Anticommuting sets for ten Majorana fermions with eight couplings

The γᵢ are Hermitian, with γᵢγⱼ + γⱼγᵢ = 2δᵢⱼ, and act on 32 states, of both fermion parities. A string is a Hermitian product such as iγ₁γ₂, and squares to 1. Enclose the lowest eigenvalue E₀ of
  (a) H = iγ₃γ₁₀ + 3iγ₄γ₅ + 3iγ₄γ₇ + 2iγ₄γ₈ + 3γ₁γ₃γ₇γ₁₀ + 2γ₂γ₃γ₅γ₉ + γ₃γ₅γ₆γ₈ − 3γ₃γ₅γ₉γ₁₀
  (b) H = 3iγ₃γ₁₀ − 3iγ₄γ₅ − 3iγ₄γ₇ − 3iγ₄γ₈ + 2γ₁γ₃γ₇γ₁₀ + 3γ₂γ₃γ₅γ₉ − γ₃γ₅γ₆γ₈ + γ₃γ₅γ₉γ₁₀

Bounds are rounded outwards (lower ones down, upper ones up). Percentages come from the rounded numbers as printed.

(a) Giving each term its own lowest eigenvalue, E₀ ≥ −18. These terms anticommute:
  iγ₃γ₁₀ with γ₂γ₃γ₅γ₉, γ₃γ₅γ₆γ₈
  iγ₄γ₅ with iγ₄γ₇, iγ₄γ₈, γ₂γ₃γ₅γ₉, γ₃γ₅γ₆γ₈, γ₃γ₅γ₉γ₁₀
  iγ₄γ₇ with iγ₄γ₈, γ₁γ₃γ₇γ₁₀
  iγ₄γ₈ with γ₃γ₅γ₆γ₈
  γ₁γ₃γ₇γ₁₀ with γ₂γ₃γ₅γ₉, γ₃γ₅γ₆γ₈
  γ₂γ₃γ₅γ₉ with γ₃γ₅γ₉γ₁₀
A sum Σ aP of mutually anticommuting strings squares to Σ a², so it is at least −√(Σ a²). Splitting the terms into such groups,
  3iγ₄γ₅ + 2γ₂γ₃γ₅γ₉ − 3γ₃γ₅γ₉γ₁₀ ≥ −√(9 + 4 + 9) = −√22
  3iγ₄γ₇ + 3γ₁γ₃γ₇γ₁₀ ≥ −√(9 + 9) = −3√2
  2iγ₄γ₈ + γ₃γ₅γ₆γ₈ ≥ −√(4 + 1) = −√5
  iγ₃γ₁₀ ≥ −1
and E₀ ≥ −1 − 3√2 − √5 − √22 ≥ −12.1692.

Putting a = ⟨P⟩ gives Σ⟨P⟩² ≤ 1 on any such set. These inequalities can be added with weights, even where the sets overlap. The weighted sets
  5 × {iγ₄γ₅, iγ₄γ₇, iγ₄γ₈}
  2 × {iγ₃γ₁₀, γ₃γ₅γ₆γ₈}
  5 × {iγ₄γ₇, γ₁γ₃γ₇γ₁₀}
  1 × {γ₁γ₃γ₇γ₁₀, γ₃γ₅γ₆γ₈}
  7 × {iγ₄γ₅, γ₂γ₃γ₅γ₉, γ₃γ₅γ₉γ₁₀}
add up to 2⟨iγ₃γ₁₀⟩² + 12⟨iγ₄γ₅⟩² + 10⟨iγ₄γ₇⟩² + 5⟨iγ₄γ₈⟩² + 6⟨γ₁γ₃γ₇γ₁₀⟩² + 7⟨γ₂γ₃γ₅γ₉⟩² + 3⟨γ₃γ₅γ₆γ₈⟩² + 7⟨γ₃γ₅γ₉γ₁₀⟩² ≤ 20. By Cauchy–Schwarz, with each squared coupling divided by its coefficient in that sum,
  ⟨H⟩² ≤ 20·(1/2 + 9/12 + 9/10 + 4/5 + 9/6 + 4/7 + 1/3 + 9/7) = 2789/21,
so E₀ ≥ −11.5244.

For an upper bound, start from the uniform mixture with iγ₁γ₇ = iγ₅γ₉ = 1, iγ₄γ₈ = iγ₃γ₁₀ = −1. With c = cos θ and s = sin θ, U = exp(iθG/2) has U†PU = cP + i·sPG if P anticommutes with G. Apply U in turn for
  G = iγ₇γ₈, c₁ = 15/17, s₁ = −8/17
  G = iγ₅γ₈, c₂ = 15/17, s₂ = −8/17
  G = γ₂γ₅γ₉γ₁₀, c₃ = 24/25, s₃ = 7/25
Only products of the fixed strings have nonzero means in the starting state, so ⟨iγ₃γ₁₀⟩ = −c₃ = −24/25, ⟨iγ₄γ₅⟩ = c₁s₂c₃ = −576/1445, ⟨iγ₄γ₇⟩ = s₁ = −8/17, ⟨iγ₄γ₈⟩ = −c₁c₂ = −225/289, ⟨γ₁γ₃γ₇γ₁₀⟩ = −c₁c₃ = −72/85, ⟨γ₂γ₃γ₅γ₉⟩ = −s₃ = −7/25, ⟨γ₃γ₅γ₆γ₈⟩ = 0, ⟨γ₃γ₅γ₉γ₁₀⟩ = c₂c₃ = 72/85. This gives ⟨H⟩ = −24/25 + 3·(−576/1445) + 3·(−8/17) + 2·(−225/289) + 3·(−72/85) + 2·(−7/25) − 3·(72/85) = −4576/425 ≤ −10.7670.

Hence −11.5244 ≤ E₀ ≤ −10.7670, a gap of 7.0% of the trial energy's depth below the spectrum's mean (at 0). Numerically (uncertified) E₀ ≈ −11.1547, so the upper bound has 51% of the slack. In the numerical ground state the sets have Σ⟨P⟩² ≈ 0.98, 0.78, 0.96, 0.84, 0.99. Equality in the bound would need, among other things, ⟨γ₂γ₃γ₅γ₉⟩ ≈ −0.50, ⟨γ₁γ₃γ₇γ₁₀⟩ ≈ −0.87 and ⟨γ₃γ₅γ₆γ₈⟩ ≈ −0.58, where that state has −0.36, −0.81 and −0.42.

(b) Term by term, E₀ ≥ −19. Grouping the terms,
  −3iγ₄γ₅ − 3iγ₄γ₇ − 3iγ₄γ₈ ≥ −√(9 + 9 + 9) = −3√3
  −γ₃γ₅γ₆γ₈ + 2γ₁γ₃γ₇γ₁₀ ≥ −√(1 + 4) = −√5
  3γ₂γ₃γ₅γ₉ + 3iγ₃γ₁₀ ≥ −√(9 + 9) = −3√2
  γ₃γ₅γ₉γ₁₀ ≥ −1
and E₀ ≥ −1 − 3√2 − 3√3 − √5 ≥ −12.6749.

The weighted sets
  6 × {iγ₄γ₅, iγ₄γ₇, iγ₄γ₈}
  5 × {iγ₃γ₁₀, γ₂γ₃γ₅γ₉}
  1 × {iγ₄γ₇, γ₁γ₃γ₇γ₁₀}
  2 × {γ₁γ₃γ₇γ₁₀, γ₃γ₅γ₆γ₈}
  2 × {iγ₄γ₅, γ₂γ₃γ₅γ₉, γ₃γ₅γ₉γ₁₀}
add up to 5⟨iγ₃γ₁₀⟩² + 8⟨iγ₄γ₅⟩² + 7⟨iγ₄γ₇⟩² + 6⟨iγ₄γ₈⟩² + 3⟨γ₁γ₃γ₇γ₁₀⟩² + 7⟨γ₂γ₃γ₅γ₉⟩² + 2⟨γ₃γ₅γ₆γ₈⟩² + 2⟨γ₃γ₅γ₉γ₁₀⟩² ≤ 16. By Cauchy–Schwarz,
  ⟨H⟩² ≤ 16·(9/5 + 9/8 + 9/7 + 9/6 + 4/3 + 9/7 + 1/2 + 1/2) = 15674/105,
so E₀ ≥ −12.2179.

For an upper bound, start from the uniform mixture with iγ₁γ₇ = iγ₄γ₈ = 1, iγ₅γ₉ = iγ₃γ₁₀ = −1. Apply U in turn for
  G = iγ₅γ₈, c₁ = 4/5, s₁ = −3/5
  G = γ₁γ₃γ₄γ₁₀, c₂ = 15/17, s₂ = −8/17
  G = γ₂γ₅γ₉γ₁₀, c₃ = 12/13, s₃ = 5/13
Then ⟨iγ₃γ₁₀⟩ = −c₃ = −12/13, ⟨iγ₄γ₅⟩ = −s₁c₂c₃ = 108/221, ⟨iγ₄γ₇⟩ = −s₂ = 8/17, ⟨iγ₄γ₈⟩ = c₁c₂ = 12/17, ⟨γ₁γ₃γ₇γ₁₀⟩ = −c₂c₃ = −180/221, ⟨γ₂γ₃γ₅γ₉⟩ = −s₃ = −5/13, ⟨γ₃γ₅γ₆γ₈⟩ = 0, ⟨γ₃γ₅γ₉γ₁₀⟩ = −c₁c₃ = −48/65. This gives ⟨H⟩ = 3·(−12/13) − 3·(108/221) − 3·(8/17) − 3·(12/17) + 2·(−180/221) + 3·(−5/13) − 48/65 ≤ −11.2859.

Hence −12.2179 ≤ E₀ ≤ −11.2859, a gap of 8.3% of the trial energy's depth below the spectrum's mean (at 0). Numerically E₀ ≈ −11.6350, so the lower bound has 63% of the slack. In the ground state the sets have Σ⟨P⟩² ≈ 0.96, 0.95, 0.88, 0.74, 0.95. Equality in the bound would need, among other things, ⟨γ₃γ₅γ₆γ₈⟩ ≈ 0.65, ⟨γ₂γ₃γ₅γ₉⟩ ≈ −0.56 and ⟨γ₁γ₃γ₇γ₁₀⟩ ≈ −0.87, where that state has 0.35, −0.48 and −0.79.